Certified correlations of the spin-½ Heisenberg chain with bond pattern J, J, J′, J′

Each cell n ∈ ℤ has spins aₙ, bₙ, cₙ and dₙ of length ½ (ħ = 1), and

H = Σₙ [−aₙ·bₙ − bₙ·cₙ + cₙ·dₙ + dₙ·aₙ₊₁].

Bound the mean of O = aₙ·bₙ, averaged over n, in every ground state, and then other correlations.

Bounds, including those on probabilities, are rounded outwards (lower ones down, upper ones up). Widths and probabilities come from the printed bounds.

The spectrum of O runs from −0.75 to 0.25. A matrix-product state of bond dimension χ = 16 has energy at most U = −1.39167 per cell. A ground state of H is a trial state for H + tΣₙO, so if that operator's energy is at least L(t), then t⟨O⟩ ≥ L(t) − U.

For t = 0.5, that operator is the sum of the translates of

K = −0.5 a₂·b₂ − b₁·c₁ + c₁·d₁ + d₁·a₂.

The sectors of K begin at −1.144 for total spin ½, −1.29101 for 3/2 and 0.125 for 5/2. So ⟨O⟩ ≥ (−1.292 + 1.39167)/0.5 ≥ 0.199.

For t = −0.5, take

K = −1.5 a₂·b₂ − b₁·c₁ + c₁·d₁ + d₁·a₂.

The sectors of K begin at −1.307 for total spin ½, −1.508 for 3/2 and −0.125 for 5/2. So ⟨O⟩ ≤ (−1.508 + 1.39167)/(−0.5) ≤ 0.233.

Averaged over translations, any state's density matrix on the consecutive sites b₁, c₁, d₁, a₂, b₂, c₂, d₂, a₃, b₃, c₃, d₃ (written b₁…d₃) has equal marginals on its first and last seven spins. Minimizing the energy over all such matrices, at round values of t picked with hindsight from the optimization below, gives:

t | L(t) | ⟨O⟩
−0.1 | −1.41326 | ≤ 0.2159
−0.05 | −1.40245 | ≤ 0.2156
−0.02 | −1.395983 | ≤ 0.2157
0.02 | −1.387414 | ≥ 0.2128
0.05 | −1.38102 | ≥ 0.2130
0.1 | −1.37043 | ≥ 0.2124

With t optimized for each side (in places only coarsely), and shown rounded, the interval closes as follows. Each row rests on separate certificates, which are not printed. Widths are fractions of the operator's spectral range.

best cluster tried of each length, by L(0) | L(0) | best t found (lower, upper) | ⟨O⟩ | width | time
b₁…b₂ | −1.3957 | 0.43, −0.57 | 0.201 to 0.232 | 3.1% | 0.5 s
a₁…b₂ | −1.3957 | 0.43, −0.69 | 0.201 to 0.232 | 3.1% | 0.08 s
b₁…d₂ | −1.3940 | 0.34, −0.47 | 0.203 to 0.227 | 2.4% | 0.09 s
a₁…d₂ | −1.39233 | 0.19, −0.23 | 0.208 to 0.221 | 1.3% | 0.2 s
a₁…a₃ | −1.39182 | 0.094, −0.10 | 0.2114 to 0.2173 | 0.59% | 0.4 s
c₁…d₃ | −1.391748 | 0.070, −0.074 | 0.2121 to 0.2165 | 0.44% | 1 s
b₁…d₃ | −1.391693 | 0.038, −0.039 | 0.2130 to 0.2154 | 0.24% | 4 s

Without any U, b₁…d₃ allows −0.75 to 0.25; with U = −0.99999 (χ = 1), −0.202 to 0.25; with U = −1.3903 (χ = 2), 0.204 to 0.223.

The same method bounds other means. The last two columns, from the density matrix that gives L(0) and from the trial state, are uncertified.

operator | spectral range | proved on b₁…d₃ | width | at L(0) | trial state
aₙ·bₙ | 1 | 0.2130 to 0.2154 | 0.24% | 0.2142 | 0.2142
cₙ·dₙ | 1 | −0.4853 to −0.4779 | 0.74% | −0.4816 | −0.4816
aₙ·cₙ | 1 | 0.1563 to 0.1600 | 0.37% | 0.1582 | 0.1579
bₙ·dₙ | 1 | −0.2003 to −0.1939 | 0.64% | −0.1971 | −0.1970
cₙ·aₙ₊₁ | 1 | 0.24972 to 0.24989 | 0.017% | 0.24982 | 0.24980
aₙ·dₙ | 1 | −0.1181 to −0.1116 | 0.65% | −0.1149 | −0.1144
bₙ·aₙ₊₁ | 1 | 0.2117 to 0.2146 | 0.29% | 0.2132 | 0.2131
aₙ·aₙ₊₁ | 1 | 0.1517 to 0.1569 | 0.52% | 0.1543 | 0.1538
bₙ·bₙ₊₁ | 1 | 0.2436 to 0.2451 | 0.15% | 0.2444 | 0.2441

These averages over n have consequences. The spins cₙ and dₙ are entangled for at least some n, as −0.4779 < −0.25, the limit for separable states, and form a singlet with mean probability 72.7 to 73.6%.